Which solvable potential comes closest to the Cornell potential for bottomonium?

In the continuum in three dimensions, H = −0.2∇² + V(r), in GeV and GeV⁻¹, for two quarks of mass 5, with V(r) = −0.25/r + 0.15r. With n radial nodes, bound the levels (n = 1, ℓ = 2), (n = 2, ℓ = 1), (n = 0, ℓ = 4) and (n = 0, ℓ = 6) by pointwise comparison with solvable potentials. Errors, in brackets, are relative to the kinetic energy.

Bounds are rounded outwards (lower ones down, upper ones up). Errors and the gap come from the printed numbers.

Let U be V plus the centrifugal term. If U − W ≥ c everywhere, min–max puts each level above c plus W's level, and U − W ≤ c puts it below. Each c is proved in interval arithmetic, for rounded parameters. Only some of the forms tried are listed. On each side the last is the best, leaving aside any that barely improves on a simpler one. Errors are measured from the middle of the node count's interval.

For n = 1, ℓ = 2, U = −0.25/r + 0.15r + 1.2/r², and a validated node count gives 0.85242 < E < 0.85243, with a kinetic energy near 0.337.
- The Coulomb form, W = 0.2[s(s − 1)/r² − b/r], has the level 0.2[−b²/(2n + 2s)²]. With s = 3 and b = 9.62: W = 1.2/r² − 1.924/r and U − W ≥ 1.0021, tightest at r ≈ 3.3. Adding 0.2[−(9.62/8)²] ≈ −0.2892 gives E ≥ 0.712 (42%).
- The Pöschl–Teller form, W = 0.2[α²s(s − 1)/sinh²(αr) − α²b(b + 1) sech²(αr)], has the level 0.2[−α²(b − s − 2n)²] if b > s + 2n. With α = 0.17, s = 2.67 and b = 14.2: W = 0.025772442/sinh²(0.17r) − 1.2475552 sech²(0.17r) and U − W ≥ 1.37147, tightest at r ≈ 1.7 and 4.9. Adding 0.2[−(0.17·9.53)²] ≈ −0.52494 gives E ≥ 0.8465 (1.8%).
- From below, the search found no gain from moving s away from 3 in the Coulomb form.
- The oscillator form, W = 0.2[s(s − 1)/r² + b²r²], has the level 0.2[b(4n + 2s + 1)]. With s = 3 and b = 0.313: W = 1.2/r² + 0.0195938r² and U − W ≤ 0.2249, tightest at r ≈ 4.2. Adding 0.2[0.313·11] ≈ 0.6886 gives E ≤ 0.914 (18%).
- The trigonometric Rosen–Morse form, W = 0.2[s(s − 1)α²/sin²(αr) − bα cot(αr)], has the level 0.2[−b²/(2n + 2s)² + α²(n + s)²] inside a wall at π/α. With α = 0.3, s = 3.84 and b = 8.26: W = 0.1963008/sin²(0.3r) − 0.4956 cot(0.3r) and U − W ≤ 0.58586, tightest at r ≈ 1.8 and 5.0. Adding 0.2[1.452² − (8.26/9.68)²] ≈ 0.27603 gives E ≤ 0.8619 (2.8%).
- From above, the search found no gain from moving s away from 3 in the oscillator form.
The gap is 4.6%. This is how far the two best curves lie from U:
r | 1.2 | 1.9 | 4.3 | 5.4 | 6.5
probability inside r | 2% | 14% | 49% | 84% | 98%
Pöschl–Teller, below | 0.0198 | 0.0017 | 0.0021 | 0.0020 | 0.0237
trigonometric Rosen–Morse, above | 0.0460 | 0.0009 | 0.0038 | 0.0022 | 0.0459

For n = 2, ℓ = 1, U = −0.25/r + 0.15r + 0.4/r², and a validated node count gives 0.9424 < E < 0.9425, with a kinetic energy near 0.371.
- Coulomb, with s = 2 and b = 9.57: W = 0.4/r² − 1.914/r and U − W ≥ 0.9991, tightest at r ≈ 3.3. Adding 0.2[−(9.57/8)²] ≈ −0.2862 gives E ≥ 0.712 (62%).
- Pöschl–Teller, with α = 0.18, s = 1.66 and b = 13.7: W = 0.007099488/sinh²(0.18r) − 1.3050072 sech²(0.18r) and U − W ≥ 1.3435, tightest at r ≈ 1.1 and 5.3. Adding 0.2[−(0.18·8.04)²] ≈ −0.4189 gives E ≥ 0.924 (5.0%).
- Oscillator, with s = 2 and b = 0.291: W = 0.4/r² + 0.0169362r² and U − W ≤ 0.2778, tightest at r ≈ 4.8. Adding 0.2[0.291·13] ≈ 0.7566 gives E ≤ 1.035 (25%).
- Trigonometric Rosen–Morse, with α = 0.31, s = 2.84 and b = 7.18: W = 0.100436032/sin²(0.31r) − 0.44516 cot(0.31r) and U − W ≤ 0.6309, tightest at r ≈ 1.3 and 5.6. Adding 0.2[1.5004² − (7.18/9.68)²] ≈ 0.3402 gives E ≤ 0.972 (8.0%).

For n = 0, ℓ = 4, U = −0.25/r + 0.15r + 4/r², and a validated node count gives 0.89331 < E < 0.89332, with a kinetic energy near 0.341.
- Coulomb, with s = 5 and b = 12.7: W = 4/r² − 2.54/r and U − W ≥ 1.1721, tightest at r ≈ 3.9. Adding 0.2[−(12.7/10)²] ≈ −0.3226 gives E ≥ 0.849 (13%).
- Pöschl–Teller, with α = 0.13, s = 4.56 and b = 20.4: W = 0.054869568/sinh²(0.13r) − 1.4755728 sech²(0.13r) and U − W ≥ 1.74012, tightest at r ≈ 3.1. Adding 0.2[−(0.13·15.84)²] ≈ −0.84806 gives E ≥ 0.8920 (0.39%).
- Oscillator, with s = 5 and b = 0.312: W = 4/r² + 0.0194688r² and U − W ≤ 0.2271, tightest at r ≈ 4.2. Adding 0.2[0.312·11] ≈ 0.6864 gives E ≤ 0.914 (6.1%).
- Trigonometric Rosen–Morse, with α = 0.24, s = 6.23 and b = 13.3: W = 0.375355008/sin²(0.24r) − 0.6384 cot(0.24r) and U − W ≤ 0.67612, tightest at r ≈ 5.0. Adding 0.2[1.4952² − (13.3/12.46)²] ≈ 0.21925 gives E ≤ 0.8954 (0.61%).

For n = 0, ℓ = 6, U = −0.25/r + 0.15r + 8.4/r², and a validated node count gives 1.131274 < E < 1.131275, with a kinetic energy near 0.411.
- Coulomb, with s = 7 and b = 19.9: W = 8.4/r² − 3.98/r and U − W ≥ 1.4959, tightest at r ≈ 5.0. Adding 0.2[−(19.9/14)²] ≈ −0.4041 gives E ≥ 1.091 (9.8%).
- Pöschl–Teller, with α = 0.1, s = 6.44 and b = 30.2: W = 0.0700672/sinh²(0.1r) − 1.88448 sech²(0.1r) and U − W ≥ 2.259584, tightest at r ≈ 4.2 and 6.4. Adding 0.2[−(0.1·23.76)²] ≈ −1.129075 gives E ≥ 1.13050 (0.19%).
- Oscillator, with s = 7 and b = 0.275: W = 8.4/r² + 0.015125r² and U − W ≤ 0.323, tightest at r ≈ 5.2. Adding 0.2[0.275·15] ≈ 0.8250 gives E ≤ 1.148 (4.1%).
- Trigonometric Rosen–Morse, with α = 0.19, s = 8.78 and b = 20.9: W = 0.493186648/sin²(0.19r) − 0.7942 cot(0.19r) and U − W ≤ 0.85942, tightest at r ≈ 6.3. Adding 0.2[1.6682² − (20.9/17.56)²] ≈ 0.27326 gives E ≤ 1.1327 (0.35%).

By these comparisons, the step from (n = 1, ℓ = 2) up to (n = 0, ℓ = 4) is between 0.030 and 0.049, which proves their order.